Flux 0 or π in the Hubbard model on a chain with triangles, 7-rings and four sites per cell

Spin-½ electrons move on an infinite one-dimensional lattice with sites A, B, C and D in each cell. Each cell's bonds, with the far end's cell offset in brackets, are of four types:
  α: B–C, C–D
  β: B–D
  γ: A–B(1), D–A(1)
  δ: B–D(1)
Coordination numbers are 2 for A and C, and 4 for B and D.

  H = −Σ_bonds t T_ij + Σ_sites U d_i,

with T_ij = Σ_σ (c†_iσ c_jσ + h.c.), n_i = n_i↑ + n_i↓ and d_i = n_i↑ n_i↓. Here t = 1 and U = 2. In a second model t has the opposite sign on B–D, in every cell. Which has the lower ground-state energy per site e, at n = 1/4, 1/2, 1, 5/4 and 3/2 electrons per site?

Bounds are rounded outwards (lower ones down, upper ones up). Gaps come from the printed numbers.

Only the product of signs around a ring matters. The mean diagonal element of the k-th power of the matrix −t_ij sums closed walks of k steps. For k = 2 to 5 it is 3, −1.5, 17 and −17.5 in the first model, and 3, 1.5, 17 and 17.5 in the second, so rings of three sites tell them apart.

Lower bounds come from Anderson's argument. In a symmetry-averaged state equivalent terms have equal means, so one cell of H − μ Σ n_i has the same mean as any cluster operator h with the same total coefficient for each type of term. That mean is at least the lowest level of h over all particle numbers, or the sum of these if several clusters share h. The equivalent sites are B ~ D. In the second model the symmetries may change signs of c, so within a type a hopping on a reversed bond counts with a minus sign. The coefficients are optimized on the sites A0 B1 C1 D1 (I) and B0 C0 D0 D1 (II), and then on A0 B1 C1 D1 B2 C2 D2 A3, there with T_ij and S_i·S_j allowed on further pairs (S_i the spin at i), in 5 s a point. Sites are named by position, so B1 is site B of cell 1. Upper bounds are from matrix-product states of bond dimension up to 56. The gap between the two is given relative to the energy that the upper bound gains over uncorrelated sites, filled at random so as to minimize just the on-site terms.

For the first model at n = 1, with sites numbered from 1 as listed, the coefficients on four sites, at μ = 0.78, round to
  h on I = −1.15 T_23 − 0.11 T_34 − 0.65 T_24 − 2 T_12 + 2 d_1 + 2.16 d_2 + 1.07 d_3 − 0.78 n_1 − 1.01 n_2 − 0.04 n_4 − 0.46 n_3.
  h on II = −0.66 T_12 − 0.08 T_23 − 0.35 T_13 − T_14 + 1.54 d_1 + 0.3 d_4 + 0.93 d_2 − 0.61 n_1 − 0.04 n_3 + 0.14 n_4 − 0.32 n_2.
With 0, 1, 2, … electrons the lowest levels are about 0.00, −3.25, −5.79, −6.095, −6.097, −6.094, −5.58, −2.83, 0.65 on I; 0.00, −1.61, −2.79, −2.837, −2.838, −2.838, −2.38, −0.85, 1.11 on II. The proved minima give e ≥ [−6.0967 − 2.8381 + 0.78 × 4]/4 ≥ −1.454.

For the second, the coefficients on four sites, at μ = 1.22, round to
  h on I = −1.15 T_23 − 0.11 T_34 + 0.65 T_24 − 2 T_12 + 2 d_1 + 2.16 d_2 + 1.07 d_3 − 1.22 n_1 − 1.15 n_2 + 0.04 n_4 − 0.61 n_3.
  h on II = −0.66 T_12 − 0.08 T_23 + 0.35 T_13 − T_14 + 1.54 d_1 + 0.3 d_4 + 0.93 d_2 − 0.93 n_1 + 0.04 n_3 − 0.44 n_4 − 0.61 n_2.
The levels are about 0.00, −3.48, −6.23, −6.744, −6.747, −6.745, −6.44, −3.90, −0.65 on I; 0.00, −1.96, −3.49, −3.948, −3.948, −3.947, −3.90, −2.72, −1.11 on II. The proved minima give e ≥ [−6.7467 − 3.9481 + 1.22 × 4]/4 ≥ −1.454. A separate certificate, not shown, has less rounded coefficients, and its own minima over all particle numbers give −1.453.

The table's other lower bounds, including all those on 8 sites, come from separate certificates that are not shown. Unless stated otherwise, what follows uses the better lower bound in each row.
n | model | lower bound, 4 sites | lower bound, 8 sites | upper bound | uncorrelated sites | gap
1/4 | first | −0.794 | −0.780 | −0.667 | 0 | 17%
1/4 | second | −0.671 | −0.650 | −0.548 | 0 | 19%
1/2 | first | −1.438 | −1.252 | −1.126 | 0 | 11%
1/2 | second | −1.200 | −1.021 | −0.912 | 0 | 12%
1 | first | −1.454 | −1.138 | −0.966 | 0 | 18%
1 | second | −1.453 | −1.138 | −0.966 | 0 | 18%
5/4 | first | −1.041 | −0.722 | −0.522 | 0.500 | 20%
5/4 | second | −1.071 | −0.801 | −0.659 | 0.500 | 12%
3/2 | first | −0.200 | −0.021 | 0.087 | 1.000 | 12%
3/2 | second | −0.438 | −0.252 | −0.126 | 1.000 | 11%

The second energy minus the first lies, at
  n = 1/4: between −0.650 + 0.667 = 0.017 and −0.548 + 0.780 = 0.232, so the first model is lower.
  n = 1/2: between −1.021 + 1.126 = 0.105 and −0.912 + 1.252 = 0.34, so the first model is lower.
  n = 1: between −1.138 + 0.966 = −0.172 and −0.966 + 1.138 = 0.172, so these bounds do not decide. The energies are in fact equal: up to signs of c the second model reverses every t, and so does particle–hole conjugation.
  n = 5/4: between −0.801 + 0.522 = −0.279 and −0.659 + 0.722 = 0.063, so these bounds do not decide. The trial energies differ by −0.137.
  n = 3/2: between −0.252 − 0.087 = −0.339 and −0.126 + 0.021 = −0.105, so the second model is lower.
The 4-site bounds decide none of these. By continuity the two energies cross between n = 1/2 and 3/2.